An image state above a dielectric film

A film of thickness d = 10 and permittivity 2 lies on a substrate of permittivity 6, so v = (1/12)/z + (1/9)Σ (−1/6)ⁿ⁻¹/(z + 10n) over n ≥ 1. In atomic units H = −½ d²/dz² + V on the continuum z > 0, with a hard wall at 0 and V = −v. Enclose E, the lowest level.

Bounds are rounded outwards (lower ones down, upper ones up), and coefficients so as to raise the parabola. Gaps and percentages come from the printed numbers.

Near 0, v ≈ (1/12)/z + 0.01028, and far out v ≈ (5/28)/z − (40/49)/z². Since V ≥ −(5/28)/z, the Coulomb level with no nodes, n = 1, gives E ≥ −(5/28)²/(2·1²) = −25/1568. V is concave in z², so it lies below the parabola −0.01165 + 0.00001076z² that touches at z = 18. Its frequency is ω = √0.00002152, so E ≤ −0.01165 + 1.5ω ≤ −0.00469.

The positive function ψ = z (z + 10)^(0.41) exp(−(373/3000)z) has
  Hψ/ψ = V − 139129/18000000 + (1/12)/z + (27593/300000)/(z + 10) + 0.12095/(z + 10)².
Interval arithmetic shows that this exceeds −0.00786 everywhere, so by Barta's theorem E does too.
Some values, each from the unrounded v:
z | z·v | V | parabola | Hψ/ψ
0.4 | 0.0873 | −0.218 | −0.0116 | −0.00763
1 | 0.0926 | −0.0926 | −0.0116 | −0.00768
3 | 0.107 | −0.0356 | −0.0116 | −0.00776
7 | 0.125 | −0.0178 | −0.0111 | −0.00782
10 | 0.133 | −0.0133 | −0.0106 | −0.00783
20 | 0.149 | −0.00746 | −0.00735 | −0.00782
30 | 0.157 | −0.00523 | −0.00197 | −0.00781
70 | 0.168 | −0.00240 | 0.0411 | −0.00777

Temple's E ≥ ⟨H⟩ − variance/(ρ − ⟨H⟩) needs a floor ρ under all but one level. Counting nodes in a staircase below V gives ρ = −0.00269. The trial φ = z (1 + (17/300)z)exp(−0.14z) has Hφ = z (121/90000 − (833/1500000)z)exp(−0.14z) + (V + (1/12)/z)φ, so ⟨H⟩ ≈ 0.005681 − 0.013501 = −0.007820, the first term being kinetic, with variance 2.27e-8. Subtracting 2.27e-8/0.00513 gives E ≥ −0.007825.

Lehmann's and Ritz's bounds from z (1 + (α − 1/12)z)exp(−αz), with a geometric sequence of α chosen afresh in each row. The moments (uncertified) are Ritz's, and the variance is that of the mixture with the highest Temple bound. Gaps are relative to the binding at the best upper bound.
functions | first α | ratio | ⟨z⟩ | ⟨v⟩ | variance | lower | upper | gap/binding | seconds, given the α
1 | 0.14 | – | 13.6 | 0.0135 | 2.3e-8 | −0.0078243 | −0.0078198 | 5.8e-4 | 0.01
2 | 0.12 | 1.3 | 13.8 | 0.0134 | 3.6e-9 | −0.00782236 | −0.00782174 | 7.9e-5 | 0.007
3 | 0.089 | 1.5 | 13.8 | 0.0134 | 7.0e-10 | −0.007821853 | −0.007821811 | 5.4e-6 | 0.008
5 | 0.1 | 1.3 | 13.8 | 0.0134 | 3.3e-12 | −0.00782181580 | −0.00782181560 | 2.6e-8 | 0.02

So −0.00782181580 ≤ E ≤ −0.00782181560. Half of the variance comes from z < 12 with one function, and from z < 43 with 5. Relative to the binding energy, the earlier lower bounds fall short of the best upper one by 104% (Coulomb) and 0.49% (Barta). The state is bound by about 213 meV, 0.73 nm above the wall on average.

Varying d:
d | parabola | lower | upper
3.5 | −0.00582 | −0.0103360 | −0.0103359
7 | −0.0051 | −0.0086498 | −0.0086497
10 | −0.00469 | −0.0078219 | −0.0078218
14 | −0.00428 | −0.0070942 | −0.0070941
28 | −0.00347 | −0.0058168 | −0.0058167